The spin of six strongly repelling electrons on a seven-site cluster with 11 bonds

The seven sites have one orbital each, and the 11 bonds are 1–2–…–7, 1–4, 2–4, 2–5, 2–7 and 4–7. The Hamiltonian is H = −t Σ hᵢⱼ + U Σ nᵢ↑nᵢ↓, where hᵢⱼ = Σσ (c†ᵢσ cⱼσ + h.c.) hops along a bond. Here t = −1, so energies are in units of |t|.

This finite Hubbard model holds six electrons, and E(S) is its lowest energy with total spin S. Which spin does the ground state have at large U, and from which U on can that be proved?

Each U that suffices for the proof is rounded up, as are bounds marked ≤, and any U up to which a trial state wins is rounded down. Ratios and percentages come from the printed numbers.

The one-electron levels are −2.64002, −1, −0.86464, 0 (twice), 1 and 3.50466. The fully polarized state fills the lowest six, for an energy of −3.5047 at any U. There is one hole, and the product of the matrix elements −t is positive around every loop, so Nagaoka's theorem puts that state among the lowest at U = ∞. Let T be the hopping, P project on states with no doubly occupied site, and Q = 1 − P. At U = ∞ only PTP is left.

S | multiplets in P | in Q | lowest of T | lowest of PTP
0 | 35 | 455 | −9.0093 | −3.1028
1 | 63 | 525 | −8.1447 | −3.2857
2 | 35 | 105 | −7.1447 | −3.4393
3 | 7 | 0 | −3.5047 | −3.5047

The septet wins at U = ∞, and since that state feels no repulsion, its energy E* ≈ −3.5047 is an upper bound at every U. For another spin, let γ be the height of PTP above E*, and κ the depth of T below E*, so that Q(H − E*)Q ≥ U − κ. With B = QTP, the Schur complement shows that this spin lies above E* once U > κ + ‖B(PTP − E*)⁻¹B†‖, and more crudely once U > κ + ‖B‖²/γ. For S = 2 the crude value is about 3.6400 + 17.34/0.0654. Keeping all of QHQ gives the exact U at which the spin passes E*. Each value is rounded up and verified (0.4 s in all), and covers every larger U.

S | κ | γ | ‖B‖² | U that suffices: crude | with the resolvent | with all of QHQ
0 | 5.5046 | 0.4019 | 24.65 | 66.9 | 30.8 | 23.7
1 | 4.6400 | 0.2190 | 22.59 | 108 | 40.3 | 34.5
2 | 3.6400 | 0.0654 | 17.34 | 269 | 64.1 | 59.9

So the ground state is a septet for every U ≥ 59.9. The crude test asks for 4.5 times that, and the resolvent for 1.07 times. Trial states show where full polarization fails. Moving the top electron to the lowest orbital with its spin reversed gains 3.6400, and costs U times the double occupancy Σ⟨nᵢ↑⟩⟨nᵢ↓⟩ = 2×0.7951×0.0948 + 2×0.7026×0.1652 + 2×0.7578×0.1865 + 0.4889×0.1070 ≈ 0.718. A Gutzwiller factor g on the doubly occupied amplitudes trades one for the other.

g | ⟨T⟩ − E* ≤ | double occupancy ≤ | beats E* for U <
1 | −3.6400 | 0.71788 | 5.07
0.7 | −3.4547 | 0.55494 | 6.22
0.5 | −2.9334 | 0.38881 | 7.54
0.3 | −1.7962 | 0.18634 | 9.63
0.2 | −0.9537 | 0.09239 | 10.32
0.1 | 0.0130 | 0.02482 | never

The best state with one reversed spin beats E* up to U = 59.8. The threshold for full polarization therefore lies between 59.8 and 59.9. The table's best Gutzwiller state gets to 17% of the latter. Uncertified values of E(S) − E*, for the spins that depend on U, are:

U | S = 0 | S = 1 | S = 2
2 | −2.921 | −2.759 | −2.377
5 | −1.443 | −1.415 | −1.228
10 | −0.534 | −0.622 | −0.538
20 | −0.074 | −0.184 | −0.190
50 | 0.213 | 0.079 | −0.015
100 | 0.308 | 0.153 | 0.028
200 | 0.355 | 0.186 | 0.047

Other electron numbers N < 7 go the same way.

N | E* | other S | κ | γ | ‖B‖² | U with the resolvent | with all of QHQ
2 | −4.5204 (S = 0) | 1 | −0.8804 | 0.8804 | 0.00 | 0 | 0
3 | −4.9161 (S = 1/2) | 3/2 | −0.4114 | 0.4114 | 0.00 | 0 | 0
4 | −4.7374 (S = 1) | 0 | 2.5426 | 0.0574 | 20.32 | 109 | 104
4 | the same | 2 | −0.2327 | 0.2327 | 0.00 | 0 | 0
5 | −4.6649 (S = 3/2) | 1/2 | 3.4798 | 0.1830 | 21.66 | 53.9 | 48.3
5 | the same | 5/2 | −0.1602 | 0.1602 | 0.00 | 0 | 0